A wire network of five cells at flux 2/5 per square

1 2 2 3 ·
· 2 2 2 4
5 2 2 2 ·
5 · · · ·

Equal digits mark the unit squares of one cell, and thin wires follow the cells' outlines. With f = 2/5 flux quanta per square, bound the lowest eigenvalue λ of (−i d/ds − a)², where a is the vector potential along a wire and junctions are Kirchhoff. In a superconductor, λ sets the Little–Parks shift of Tc.

Bounds are rounded outwards (lower ones down, upper ones up). Percentages come from the printed bounds.

From the picture's lower left corner, the junctions are at A(1, 4), B(3, 4), C(1, 3), D(4, 3), E(1, 2), F(4, 2), G(1, 1). A ring of length P whose flux is δ from an integer costs at least (2πδ/P)². Share out each wire's kinetic energy among rings:

cells enclosed | wires | P | flux | level | share | share×level ≥
1 | AC AC′ | 4 | 2/5 | π²/25 | 1/4 | 0.0986
3 | BD BD′ | 4 | 2/5 | π²/25 | 1/4 | 0.0986
4 | DF DF′ | 4 | 2/5 | π²/25 | 1/4 | 0.0986
5 | EG EG′ | 6 | 4/5 | π²/225 | 1/2 | 0.0219
2, 3 | AB AC BD CE DF EG FG | 12 | 18/5 | π²/225 | 1/2 | 0.0219
1, 2, 5 | AB AC′ BD′ CE DF EG′ FG | 18 | 22/5 | 4π²/2025 | 1/4 | 0.0048
2, 4, 5 | AB AC BD′ CE DF′ EG′ FG | 18 | 22/5 | 4π²/2025 | 1/4 | 0.0048

No wire's shares may exceed 1 in all, and each wire collects share×level from every ring through it. The phase θ is for later.

wire | cells beside it | ℓ | θ = 2πf∫x dy | share used | cost per probability
AB | 2 | 2 | 0 | 1 | 0.0219 + 0.0048 + 0.0048 = 0.0315
AC | 1, 2 | 1 | −4π/5 | 1 | 0.0986 + 0.0219 + 0.0048 = 0.1253
AC′ | 1 | 3 | 0 | 1/2 | 0.0986 + 0.0048 = 0.1034
BD | 3 | 2 | −16π/5 | 3/4 | 0.0986 + 0.0219 = 0.1205
BD′ | 2, 3 | 2 | −12π/5 | 3/4 | 0.0986 + 0.0048 + 0.0048 = 0.1082
CE | 2 | 1 | −4π/5 | 1 | 0.0219 + 0.0048 + 0.0048 = 0.0315
DF | 2, 4 | 1 | −16π/5 | 1 | 0.0986 + 0.0219 + 0.0048 = 0.1253
DF′ | 4 | 3 | −4π | 1/2 | 0.0986 + 0.0048 = 0.1034
EG | 2, 5 | 1 | −4π/5 | 1 | 0.0219 + 0.0219 = 0.0438
EG′ | 5 | 5 | 4π/5 | 1 | 0.0219 + 0.0048 + 0.0048 = 0.0315
FG | 2 | 4 | −16π/5 | 1 | 0.0219 + 0.0048 + 0.0048 = 0.0315

The cheapest wire bounds the whole, so λ ≥ 0.0315, set by AB, CE, EG′ and FG. From above, London's trial state has constant modulus. If its phase winds (0, 4, 0, 0, 1) times around the cells, its loop currents 2πj obey Kirchhoff's equations, with lengths as resistances and winding − flux as the source:

4j₁ − j₂ = −2/5
−j₁ + 12j₂ − 2j₃ − j₄ − j₅ = 4 − 16/5
−2j₂ + 4j₃ = −2/5
−j₂ + 4j₄ = −2/5
−j₂ + 6j₅ = 1 − 4/5

Thus j ≈ (−0.08952, 0.04194, −0.07903, −0.08952, 0.04032), and Σj×(right side) ≈ 0.14484. Times 4π², over the total length 25, this gives λ ≤ 0.2288. The windings (0, 3, 0, 0, 1) give the next-lowest value, 0.2491.

Solving on each wire gives an exact count. The levels below k² number Σ⌊kℓ/π⌋ plus the negative pivots of the Hermitian matrix with diagonal Σ cot kℓ and off-diagonals −Σexp(iθ)/sin kℓ.

Here every kℓ is below π, so only the pivots count.

k | pivots, A to G | count
0.3118 | 5.23, 3.61, 5.70, 6.30, 4.35, 3.28, 0.00084 | 0
0.3119 | 5.23, 3.61, 5.70, 6.30, 4.35, 3.28, −0.0012 | 1

The count gives 0.097219 ≤ λ ≤ 0.097282. The rings reach 32% of that upper bound, and London's exceeds it by 135%.

The three methods at this and other fields:

flux f | rings' bound, best shares | λ | London's bound | windings
1/12 | 0.0115 | 0.0228 to 0.0229 | 0.0231 | (0, 1, 0, 0, 0)
1/6 | 0.0412 | 0.0855 to 0.0856 | 0.0924 | (0, 2, 0, 0, 0)
1/4 | 0.0474 | 0.123 to 0.124 | 0.145 | (0, 2, 0, 0, 1)
1/3 | 0.0272 | 0.127 to 0.128 | 0.162 | (0, 3, 0, 0, 1)
2/5 | 0.0334 | 0.097219 to 0.097282 | 0.229 | (0, 4, 0, 0, 1)
5/12 | 0.0284 | 0.0894 to 0.0895 | 0.225 | (0, 4, 0, 0, 1)
1/2 | 0.0243 | 0.0708 to 0.0709 | 0.297 | (0, 4, 1, 0, 1)